Zero-range trimers of one atom each of ¹⁷⁴Yb, ⁴⁰K and ⁶Li

One atom each of ¹⁷⁴Yb, ⁴⁰K and ⁶Li are at rest in the continuum, with orbital angular momentum L = 0. Units are such that ħ²/2m = 1/29, 3/20 and 1. The ¹⁷⁴Yb–⁴⁰K, ¹⁷⁴Yb–⁶Li and ⁴⁰K–⁶Li pairs have zero-range s-wave forces, which act only while the third particle's wave number q is below Λ = 1. The scattering length is a₁ = −20, −100, −3000, ∞, 1000, 300 or 10 for the first, with a₂ = −10 and a₃ = −10. Enclose the trimers' energies E = −B.

Bounds and ranges are rounded outwards (lower ends down, upper ends up), with λ and each entry of Schur's maximum rounded up. Percentage excesses come from the printed bounds.

Counting levels. Below the dimer threshold, the number of levels under −B equals the number of eigenvalues above 1 of the Skorniakov–Ter-Martirosian kernel K(q, q′) on 0 < q < Λ (Birman–Schwinger). With k = ħ²/2m, a pair ij and its spectator l have kinetic energy κp² + νq², where κ = kᵢ + kⱼ and ν = kₗ + kᵢkⱼ/κ, and d(q) is the pair's inverse scattering amplitude. Passing a particle k from a pair κ to a pair κ′ contributes w/(π sin φ) times the Legendre function Q₀(z) = artanh(1/z), where sin φ = k/√(κκ′) and w counts the exchanges:
¹⁷⁴Yb–⁴⁰K has κ ≈ 0.1845 and ν = 110/107, so d₁(q) = √(5.573q² + (580/107)B) − 1/a₁;
¹⁷⁴Yb–⁶Li has κ = 30/29 and ν = 11/60, so d₂(q) = √(0.1772q² + (29/30)B) − 1/a₂;
⁴⁰K–⁶Li has κ = 23/20 and ν ≈ 0.1649, so d₃(q) = √(0.1434q² + (20/23)B) − 1/a₃;
w = 1 and sin φ ≈ 0.07893 give K₁₂ ≈ 4.033 Q₀[((30/29)q² + 0.1845q′² + B)/((2/29)qq′)]/√(d₁(q) d₂(q′));
w = 1 and sin φ ≈ 0.3257 give K₁₃ ≈ 0.9774 Q₀[((23/20)q² + 0.1845q′² + B)/((3/10)qq′)]/√(d₁(q) d₃(q′));
w = 1 and sin φ ≈ 0.9168 give K₂₃ ≈ 0.3472 Q₀[((23/20)q² + (30/29)q′² + B)/(2qq′)]/√(d₂(q) d₃(q′)).
K is symmetric, and its other blocks vanish. These decimals are rounded, and everything is calculated from the unrounded κ, ν and sin φ.

Scale invariance. At B = 1/a = 0 and without the cut-off, each block multiplies q^(is − 1/2) by 2w sinh(φs)/[s sin 2φ cosh(πs/2)], with q measured in units of √κ. At s = 0 these form the matrix [0, 1.0042, 1.0773; 1.0042, 0, 3.1690; 1.0773, 3.1690, 0], whose top eigenvalue is at most λ = 3.748. It falls to 1 at s₀ ∈ [1.52160, 1.52161], so when every a is infinite there is an Efimov tower, with energy ratios tending to exp(2π/s₀) ≈ 62.1. Since Q₀ is positive and falls as B grows, Schur's test rules out levels below −B if d(q) ≥ λq√(ν/κ) for all q < Λ. Take a₁ = −100. The worst q is Λ, so B ≤ max of κ(λΛ√(ν/κ) + 1/a)² − νΛ², that is of 13.4, 2.08 and 1.84.

Sharper tests. A trace of K² or K⁴ below 1 also excludes levels. For two-sided bounds, K is interpolated at n Gauss points on each of about 10 panels (more at shallower depths). Analyticity bounds the error in the Hilbert–Schmidt norm by a δ ∝ 3⁻ⁿ, and no eigenvalue moves by more. For the lowest level:
test | B ≥ | B ≤ | its excess over the best lower bound | time
Schur's test | – | 13.4 | 55628% | <0.01 s
tr K² < 1 | – | 0.0634 | 164% | 0.3 s
tr K⁴ < 1 | – | 0.0352 | 46% | 0.4 s
n = 7, δ ≈ 0.14 | 0.0099 | 0.049 | 104% | 0.4 s
n = 10, δ ≈ 0.0051 | 0.0233 | 0.0248 | 3.1% | 0.5 s
n = 14, δ ≈ 6.2×10⁻⁵ | 0.024037 | 0.024055 | 0.039% | 0.6 s
n = 19, δ ≈ 2.6×10⁻⁷ | 0.02404551 | 0.02404564 | 0.00054% | 0.9 s
At that level K's largest eigenvalues in size are about 1.000, −0.825, 0.212, −0.194 and −0.180; all but the 1 are slack in the traces. The leading eigenvector is 15% ¹⁷⁴Yb–⁴⁰K, 42% ¹⁷⁴Yb–⁶Li and 43% ⁴⁰K–⁶Li. As the depth below threshold shrinks, the three highest eigenvalues rise (uncertified; the trace runs over all, unrounded):
depth | first | second | third | tr K²
2 | 0.0577 | 0.00089 | 1.9×10⁻⁵ | 0.005893
0.2 | 0.4303 | 0.0433 | 0.00678 | 0.3267
0.02 | 1.042 | 0.2306 | 0.0714 | 1.964
0.002 | 1.370 | 0.4388 | 0.1695 | 3.547
0.0002 | 1.462 | 0.5500 | 0.2420 | 4.186
2×10⁻⁶ | 1.480 | 0.5908 | 0.2866 | 4.398
2×10⁻⁸ | 1.481 | 0.5917 | 0.2883 | 4.406

The spectrum, with n = 19 (14 for the last column) and up to five levels. Depths are measured from the threshold.
a₁ | threshold B | depths of the levels | any other is shallower than
−20 | 0 | [0.02327, 0.02328] | 1×10⁻⁹
−100 | 0 | [0.02404, 0.02405] | 1×10⁻⁹
−3000 | 0 | [0.02424, 0.02425] | 1×10⁻⁹
∞ | 0 | [0.02425, 0.02426] | 1×10⁻⁹
1000 | 1.845×10⁻⁷ | [0.02427, 0.02428] | 1×10⁻⁹
300 | 2.050×10⁻⁶ | [0.02431, 0.02432] | 1×10⁻⁹
10 | 0.001845 | [0.02475, 0.02476] | 2×10⁻⁷
At a₁ = −20, −100 and −3000 the trimer is Borromean, as no pair binds.